An electron in a layer with image forces, an electric field and a magnetic field: hypervirial bounds

In effective atomic units, H = −½ d²/dz² − 0.25/z + 0.02z + 0.00125(z − 5)² acts in the 1D continuum region 0 < z < 10, with ψ = 0 on both walls. The 1/z term is the attraction to an image charge. The electric force is 0.02, towards the left wall. A magnetic field B = 0.05 lies in the plane of the walls, and the momentum along them centres its parabola at z = 5. Use moments of the density to locate E, the lowest level, and its force on the wall at z = R = 10, meaning −∂E/∂R at fixed potential.

Bounds, including intermediate ones, are rounded outwards (lower ones down, upper ones up). Gaps come from the printed numbers.

With z = 10x and e = 200E, u = ψ obeys −u″ + Qu = eu, where Q = −5/x + 25/4 + 15x + 25x². Let ∫u² dx = 1 and w = u′(1)². For g(0) = 0, the commutator with g∂ + ∂g gives ⟨Dg⟩ = g(1)w, where Dg = ½g‴ + 2(e − Q)g′ − Q′g. So
  g = x: w = 2e + 5⟨1/x⟩ − 25/2 − 45⟨x⟩ − 100⟨x²⟩
  g = x²: w = 4e⟨x⟩ + 15 − 25⟨x⟩ − 75⟨x²⟩ − 150⟨x³⟩
  g = x³: w = 6e⟨x²⟩ + 3 + 25⟨x⟩ − (75/2)⟨x²⟩ − 105⟨x³⟩ − 200⟨x⁴⟩
  g = x⁴: w = 8e⟨x³⟩ + 12⟨x⟩ + 35⟨x²⟩ − 50⟨x³⟩ − 135⟨x⁴⟩ − 250⟨x⁵⟩
  g = x⁵: w = 10e⟨x⁴⟩ + 30⟨x²⟩ + 45⟨x³⟩ − (125/2)⟨x⁴⟩ − 165⟨x⁵⟩ − 300⟨x⁶⟩
  g = x⁶: w = 12e⟨x⁵⟩ + 60⟨x³⟩ + 55⟨x⁴⟩ − 75⟨x⁵⟩ − 195⟨x⁶⟩ − 350⟨x⁷⟩
  g = x⁷: w = 14e⟨x⁶⟩ + 105⟨x⁴⟩ + 65⟨x⁵⟩ − (175/2)⟨x⁶⟩ − 225⟨x⁷⟩ − 400⟨x⁸⟩
If Dg > 0 inside and g(1) ≤ 0, the two sides have opposite signs, so no level has that e. Dg is linear in e, so checking two energies excludes all between. The windows below are placed knowing the levels, from local-energy bounds.

The terms 0.03125 + 0.0075z + 0.00125z² are at least 0.03125. Removing the wall at z = 10 lowers every level, to the Coulomb level n = 1, so E ≥ −0.25²/(2·1²) + 0.03125 = 0. The search therefore starts at e = 0.

g = 2x − 34x² + 125x³ − 206x⁴ + 163x⁵ − 51x⁶ has g(1) = −1 and
  x·Dg = e(4x − 136x² + 750x³ − 1648x⁴ + 1630x⁵ − 612x⁶) + 10 − 160x + 1413x² − (9315/2)x³ + 6550x⁴ − (20365/2)x⁵ + 28430x⁶ − 38955x⁷ + 17850x⁸.
At e = 0 that is 10 − 160x + 1413x² − (9315/2)x³ + 6550x⁴ − (20365/2)x⁵ + 28430x⁶ − 38955x⁷ + 17850x⁸, which stays above 0.93 on 0 < x < 1, coming closest near x = 0.45.
At e = 7 that is 10 − 132x + 461x² + (1185/2)x³ − 4986x⁴ + (2455/2)x⁵ + 24146x⁶ − 38955x⁷ + 17850x⁸, which stays above 0.23 on 0 < x < 1, coming closest near x = 0.18.
This excludes 0 ≤ e ≤ 7.

g = 2x − 123x² + 601x³ − 1285x⁴ + 1446x⁵ − 845x⁶ + 204x⁷ has g(1) = 0 and
  x·Dg = e(4x − 492x² + 3606x³ − 10280x⁴ + 14460x⁵ − 10140x⁶ + 2856x⁷) + 10 − 67x + 2590x² − (30215/2)x³ + 33965x⁴ − 62155x⁵ + 159295x⁶ − 286875x⁷ + 249850x⁸ − 81600x⁹.
At e = 7 that is 10 − 39x − 854x² + (20269/2)x³ − 37995x⁴ + 39065x⁵ + 88315x⁶ − 266883x⁷ + 249850x⁸ − 81600x⁹, which stays above 0.24 on 0 < x < 1, coming closest near x = 0.43.
At e = 8 that is 10 − 35x − 1346x² + (27481/2)x³ − 48275x⁴ + 53525x⁵ + 78175x⁶ − 264027x⁷ + 249850x⁸ − 81600x⁹, which stays above 0.89 on 0 < x < 1, coming closest near x = 0.16.
This excludes 7 ≤ e ≤ 8.

g = −14x² + 99x³ − 264x⁴ + 342x⁵ − 219x⁶ + 56x⁷ has g(1) = 0 and
  x·Dg = e(−56x² + 594x³ − 2112x⁴ + 3420x⁵ − 2628x⁶ + 784x⁷) + 87x − 343x² − (3285/2)x³ + 7155x⁴ − 11700x⁵ + 29635x⁶ − 64795x⁷ + 64050x⁸ − 22400x⁹.
At e = 20 that is 87x − 1463x² + (20475/2)x³ − 35085x⁴ + 56700x⁵ − 22925x⁶ − 49115x⁷ + 64050x⁸ − 22400x⁹, which stays above 0.15x on 0 < x < 1, coming closest near x = 0.41.
At e = 27 that is 87x − 1855x² + (28791/2)x³ − 49869x⁴ + 80640x⁵ − 41321x⁶ − 43627x⁷ + 64050x⁸ − 22400x⁹, which stays above 0.89x on 0 < x < 1, coming closest near x = 0.13.
This excludes 20 ≤ e ≤ 27.

Local-energy bounds show that the lowest level is the only one between e = 8 and 20, with the next Δ ≈ 34.1 higher. For each degree of g, linear programs extend chains of excluded windows inwards from those two values until the steps become small, each aimed part of the way to the known level and checked exactly. On what is left, any g with g(1) = 1 puts w between the extremes of Dg.
degree | new windows | e ≥ | e ≤ | gap/Δ | w ≥ | w ≤ | seconds
4 | 0 | 8 | 20 | 0.35 | 0.0 | 9.0 | 0.06
6 | 0 | 8 | 20 | 0.35 | 0.0 | 5.1 | 0.08
8 | 13 | 10.5 | 14.9 | 0.13 | 0.0 | 3.1 | 0.3
10 | 16 | 11.3 | 13.0 | 0.050 | 1.58 | 2.20 | 0.5
12 | 9 | 11.3 | 12.4 | 0.032 | 1.73 | 2.02 | 0.4
14 | 11 | 11.49 | 12.20 | 0.021 | 1.77 | 1.96 | 0.5
16 | 5 | 11.60 | 12.19 | 0.017 | 1.80 | 1.96 | 0.5
The best of these give 0.0580 ≤ E ≤ 0.0610, and the force w/(2R³) = w/2000 lies between 0.000900 and 0.000980.

The eigenfunction has e ≈ 11.787, ⟨1/x⟩ ≈ 4.017, ⟨x⟩ ≈ 0.3389 and ⟨x²⟩ ≈ 0.1406 (uncertified), so the first relation reads w ≈ 23.574 + 20.085 − 12.500 − 15.251 − 14.060 ≈ 1.85.